Heat-bath dynamics of an Ising chain with a three-spin coupling

Each site of an infinite chain has a spin + or −. A configuration's weight has a factor 3 for each triple of consecutive spins whose product is +. At rate 1 each site is redrawn given all the others. Bound the generator's gap Δ in equilibrium.

All bounds are rounded outwards (lower ones down, upper ones up). The percentage width comes from the printed bounds.

Minus the generator is H = Σhᵢ, with projectors hᵢ = 1 − (conditional average over site i). In each context, with a dot for that site, the odds of +:− are
27:1 in ++·++ −−·−−
3:1 in ++·+− ++·−− +−·−− −+·++ −−·++ −−·−+
1:3 in ++·−+ +−·++ +−·−+ −+·+− −+·−− −−·+−
1:27 in +−·+− −+·−+

Path coupling gives Δ ≥ κ if a one-site difference between two copies always heals faster, by κ, than it spreads. It spreads to a neighbour at the difference of that neighbour's two flip rates. The worst contexts, one for each net rate:
context | healing rate | spreading rates at offsets −2,−1,1,2 | net
++++·+−+− | 1 | 3/14, 5/7, 0, 1/2 | −3/7
+++−·+++− | 1 | 1/2, 5/7, 0, 1/2 | −5/7
++++·++++ | 1 | 3/14, 5/7, 5/7, 3/14 | −6/7
++++·+++− | 1 | 3/14, 5/7, 5/7, 1/2 | −8/7
+++−·+−+− | 1 | 1/2, 5/7, 5/7, 1/2 | −10/7
So it fails.

H² is H plus anticommutators, and only nearby ones can be negative. They obey {hᵢ,hⱼ} ≥ −c(hᵢ + hⱼ), with c the largest canonical correlation below 1 between the two sites, given the rest. The leading cases at each distance, one for each nonzero value:
context | joint weights | c²
++··++ | [[27,1], [1,3]] | 80²/(28·4·28·4) = 25/49
++·+·++ | [[81,3], [3,1]] | 72²/(84·4·84·4) = 9/196
++·+·+− | [[27,9], [1,3]] | 72²/(36·4·28·12) = 3/28
++·−·++ | [[1,3], [3,1]] | 8²/(4·4·4·4) = 1/4
So c ≤ 5/7 and 1/2 at distances 1 and 2: H² ≥ (1 − 2Σc)H has coefficient −10/7 and fails.

The transfer matrix on ++, +−, −+, −− is [[3,1,0,0], [0,0,1,3], [1,3,0,0], [0,0,3,1]]. From (x − 4)(x³ − 16) = 0 its top eigenvalue is 4, with eigenvector (1, 1, 1, 1). So P(+++) = 3/16, P(++−) = 1/16, P(+−+) = 1/16, P(+−−) = 3/16, P(−++) = 1/16, P(−+−) = 3/16, P(−−+) = 3/16, P(−−−) = 1/16.

Upper bounds. A test function Σₓe^(ikx)uₓ gives Δ ≤ f/S, its Dirichlet form over its variance, per site. Below, [w] is 1 where the string w occurs and 0 elsewhere. For u = [+++] at k = 0, f sums probability × rate × |change|² over one direction of each move that contributes: ++(−→+)++ 1/256 × 27/28 × 9; ++(−→+)+− 3/256 × 3/4 × 4; ++(−→+)−+ 9/256 × 1/4 × 1; ++(−→+)−− 3/256 × 3/4 × 1; −+(−→+)++ 3/256 × 3/4 × 4; −+(−→+)+− 9/256 × 1/4 × 1; +−(−→+)++ 9/256 × 1/4 × 1; −−(−→+)++ 3/256 × 3/4 × 1. S is the Fourier sum of the covariances at all distances. The best few distinct bounds from each length of string, with k the best multiple of π/2 or π/3 for each u:
u | mean | covariance at distance 0, 1, … | k | S | f | Δ ≤
spin | 0 | 1, 0, 0 | 0 | 5/3 | 27/56 | 81/280
[++] | 1/4 | 3/16, 1/8, 5/64 | 0 | 41/48 | 81/448 | 0.212
[−−] | 1/4 | 3/16, 0, −3/64 | 2π/3 | 3/8 | 81/896 | 27/112
[+++] | 3/16 | 39/256, 27/256, 9/128 | 0 | 189/256 | 531/3584 | 59/294
[−+−] | 3/16 | 39/256, −9/256, 0 | 2π/3 | 81/256 | 585/7168 | 65/252
[++++] | 9/64 | 495/4096, 351/4096, 243/4096, 81/2048 | 0 | 2547/4096 | 0.131 | 0.211
Optimizing u on 3, 4, 5, 7, 9 sites (4, 8, 16, 64, 256 parameters, 0.4 s) gives Δ ≤ 0.180, 0.171, 0.169, 0.167, 0.166 at k = 0.

Lower bounds. Let εₘ be the least nonzero level of m consecutive terms with the worst fixed boundary. Terms more than 2 apart commute, so their products are ≥ 0, and ‖h‖ ≤ 1. Squaring the block and adding its translates, as Knabe did, then gives Δ ≥ (mεₘ − 2²)/(m − 2), which no length below makes positive. A semidefinite program also finds a γ for which H² − γH splits into positive m-term pieces and positive distant products, so Δ ≥ γ.
m | largest matrix | εₘ ≥ | that boundary | unknowns in the program | γ | seconds
3 | 8 | 0.2478 | ++…++ | 96 | 0.0874 | 0.06
4 | 16 | 0.2245 | ++…++ | 448 | 0.110 | 0.1
5 | 32 | 0.1908 | ++…++ | 1920 | 0.130 | 2
6 | 64 | 0.1812 | ++…++ | 7936 | 0.144 | 68
7 | 128 | 0.1755 | ++…++ | – | not run | 0.1
8 | 256 | 0.1679 | ++…++ | – | not run | 0.5

So 0.144 ≤ Δ ≤ 0.166, a width of 13% of the upper bound.